Klein–Gordon levels of a spinless particle in the Yukawa potential, from both sides

In the continuum in three dimensions (ħ = c = 1, unit mass), (E − V)²ψ = (1 − ∇²)ψ with V = −0.45e^(−0.005r)/r. The less singular solution is taken at r = 0. Bound the lowest positive E for ℓ = 0, ℓ = 1 and ℓ = 2. Errors are relative to the binding energy 1 − E.

Bounds are rounded outwards (lower ones down, upper ones up). Errors come from the printed numbers.

In each sector, and for any φ(r), completing a square gives 1 − ∇² ≥ M = 1 + φ′ + (2ℓ + 2)φ/r − φ². A solution needs (E − V)² ≥ M somewhere, and V ≤ 0, so E ≥ inf L with L = V + √M. From above, a trial energy E < 1 is at or above the level once ⟨(E − V)²⟩ ≥ 1 + ⟨p²⟩ in some state, so any reduced radial function u gives E ≤ ⟨V⟩ + √(1 + ⟨p²⟩ − ⟨V²⟩ + ⟨V⟩²). From a simple start, and with coefficients from convex optimization, each step adds the term that does best and can be rounded and proved in interval arithmetic, with near ties going to the shorter formula. A few of the others, picked by rank, are compared with it, using unrounded and uncertified optima. The tables give L at a few radii, the lower bound's error, and the time to round and prove it. Errors are measured from the middle of a validated node count's interval.

Take ℓ = 0. As V ≥ −0.45/r, N = ½ + √(0.25 − 0.2025) ≈ 0.717945 gives E ≥ N/√(N² + 0.2025) ≥ 0.8473 (1.5%).
1. With φ = 0.284/r + 0.5293, M = 0.203344/r² + 0.7579576/r + 0.71984151 and L ≥ 0.8484, tightest at r ≈ 0.47 and ∞.
2. Adding 1/(5 + r) removes 81% of the error. That gain would be 95% as large with e^(−0.2r) and 39% with r/(25 + r²). With φ = 0.28206/r + 0.5278 + 0.02/(5 + r), M = 0.2025021564/r² + 0.757857464/r + 0.72142716 + 0.0287176/(r(5 + r)) − 0.021112/(5 + r) − 0.0204/(5 + r)² and L ≥ 0.84934, tightest at r ≈ 1.2.
3. Adding r/(25 + r²) removes 91% of the error. That gain would be 99% as large with r e^(−0.2r) and 39% with r/(0.5 + r). With φ = 0.282056/r + 0.5275 + 0.0183/(5 + r) + 0.0133r/(25 + r²), φ′ + 2φ/r = 0.282056/r² + 1.055/r + 0.0183(10 + r)/(r(5 + r)²) + 0.0133(75 + r²)/(25 + r²)² and L ≥ 0.849535, tightest at r ≈ 0.64 and 2.9.
A node count gives 0.84955497 < E < 0.84955498.
step | L(0.1) | L(0.66) | L(1.7) | L(3.4) | L(7) | error | time
1 | 0.8533 | 0.8485 | 0.8493 | 0.8499 | 0.8502 | 0.77% | 50 ms
2 | 0.85030 | 0.84945 | 0.84939 | 0.84970 | 0.85021 | 0.14% | 0.2 s
3 | 0.849618 | 0.849537 | 0.849548 | 0.849540 | 0.849804 | 0.013% | 0.3 s
u = r e^(−0.65r) has ⟨p²⟩ = 0.4225, ⟨V⟩ = −2197/7569 ≈ −0.290263 and ⟨V²⟩ = 177957/1048000 ≈ 0.169806, so the root is about 1.156264 and E ≤ 0.867 (12%). u = r^0.72 e^(−0.532r) has ⟨p²⟩ ≈ 0.64323636, ⟨V⟩ ≈ −0.33026283 and ⟨V²⟩ ≈ 0.36033425, so the root is about 1.17982018 and E ≤ 0.8495574 (0.0016%). The Schrödinger level, near 0.9010 with its rest mass, is too high by about 34%.

Take ℓ = 1. As V ≥ −0.45/r, N = ½ + √(2.25 − 0.2025) ≈ 1.93091 gives E ≥ N/√(N² + 0.2025) ≥ 0.9739 (9.2%).
1. With φ = 0.13/r + 0.2197, M = 0.3731/r² + 0.821678/r + 0.95173191 and L ≥ 0.97556, tightest at r ≈ 6.3 and ∞.
2. Adding r/(50 + r) removes 87% of the error. That gain would be 99% as large with r e^(−0.1r). With φ = 0.0691/r + 0.2283 − 0.011r/(50 + r), M = 0.20252519/r² + 0.88164894/r + 0.94787911 − 0.0534798/(50 + r) + 0.0050226r/(50 + r) + 0.011r/(50 + r)² − 0.000121r²/(50 + r)² and L ≥ 0.976025, tightest at r ≈ 8.0.
3. Adding r e^(−0.02r) removes 99% of the error. That gain would be 97% as large with e^(−0.05r). With φ = 0.06913/r + 0.226947 − 0.0096r/(50 + r) + 0.000167r e^(−0.02r), φ′ + 4φ/r = 0.20739/r² + 0.907788/r − 0.0192(125 + 2r)/(50 + r)² + 0.00000334(250 − r)e^(−0.02r) and L ≥ 0.97609292, tightest at r ≈ 12.
A node count gives 0.976093649 < E < 0.976093650.
step | L(3) | L(5.8) | L(9.9) | L(16) | L(30) | error | time
1 | 0.97788 | 0.97558 | 0.97583 | 0.97631 | 0.97680 | 2.2% | 50 ms
2 | 0.976311 | 0.976055 | 0.976037 | 0.976142 | 0.976403 | 0.29% | 0.1 s
3 | 0.97609329 | 0.97609323 | 0.97609309 | 0.97609350 | 0.9761148 | 0.0031% | 0.3 s
u = r² e^(−0.23r) has ⟨p²⟩ = 0.0529, ⟨V⟩ ≈ −0.0495598 and ⟨V²⟩ ≈ 0.0033476, so the root is about 1.0256747 and E ≤ 0.976115 (0.089%). u = r^1.93 e^(−0.227r) has ⟨p²⟩ ≈ 0.0553583409, ⟨V⟩ ≈ −0.0507364046 and ⟨V²⟩ ≈ 0.0035523988, so the root is about 1.0268301344 and E ≤ 0.976093730 (0.00034%).

Take ℓ = 2. As V ≥ −0.45/r, N = ½ + √(6.25 − 0.2025) ≈ 2.95917 gives E ≥ N/√(N² + 0.2025) ≥ 0.98863 (23%).
1. With φ = 0.3/r + 0.138, M = 1.41/r² + 0.7452/r + 0.980956 and L ≥ 0.99041, tightest at r ≈ 17 and ∞.
2. Adding r/(100 + r) removes 88% of the error. That gain would be 96% as large with e^(−0.01r). With φ = 0.041/r + 0.1524 − 0.0165r/(100 + r), M = 0.203319/r² + 0.9019032/r + 0.97677424 − 0.114147/(100 + r) + 0.0050292r/(100 + r) + 0.0165r/(100 + r)² − 0.00027225r²/(100 + r)² and L ≥ 0.990719, tightest at r ≈ 19 and ∞.
3. Adding e^(−0.02r) removes 99% of the error. That gain would be about as large with r e^(−0.01r). With φ = 0.04084/r + 0.161 − 0.02538r/(100 + r) − 0.010647e^(−0.02r), φ′ + 6φ/r = 0.2042/r² + 0.966/r − 0.05076(350 + 3r)/(100 + r)² + 0.00021294(r − 300)e^(−0.02r)/r and L ≥ 0.99076001, tightest at r ≈ 13 and 29.
A node count gives 0.9907602181 < E < 0.9907602182.
step | L(8) | L(14) | L(22) | L(32) | L(50) | error | time
1 | 0.99292 | 0.99051 | 0.99051 | 0.99082 | 0.99120 | 3.8% | 40 ms
2 | 0.990951 | 0.990747 | 0.990724 | 0.990776 | 0.990896 | 0.45% | 0.1 s
3 | 0.99076069 | 0.99076005 | 0.99076012 | 0.99076005 | 0.99076316 | 0.0023% | 0.2 s
u = r³ e^(−0.15r) has ⟨p²⟩ = 9/400 = 0.0225, ⟨V⟩ ≈ −0.02037563 and ⟨V²⟩ = 59049/114516604 ≈ 0.00051564, so the root is about 1.01113774 and E ≤ 0.9907622 (0.021%). u = r^2.95 e^(−0.149r) has ⟨p²⟩ ≈ 0.0229612556, ⟨V⟩ ≈ −0.0206035102 and ⟨V²⟩ ≈ 0.0005291401, so the root is about 1.0113637427 and E ≤ 0.990760233 (0.00016%).

Without the node counts, the best bounds above put the steps from one of these levels to the next between 0.126535 and 0.126559, and between 0.0146662 and 0.0146674.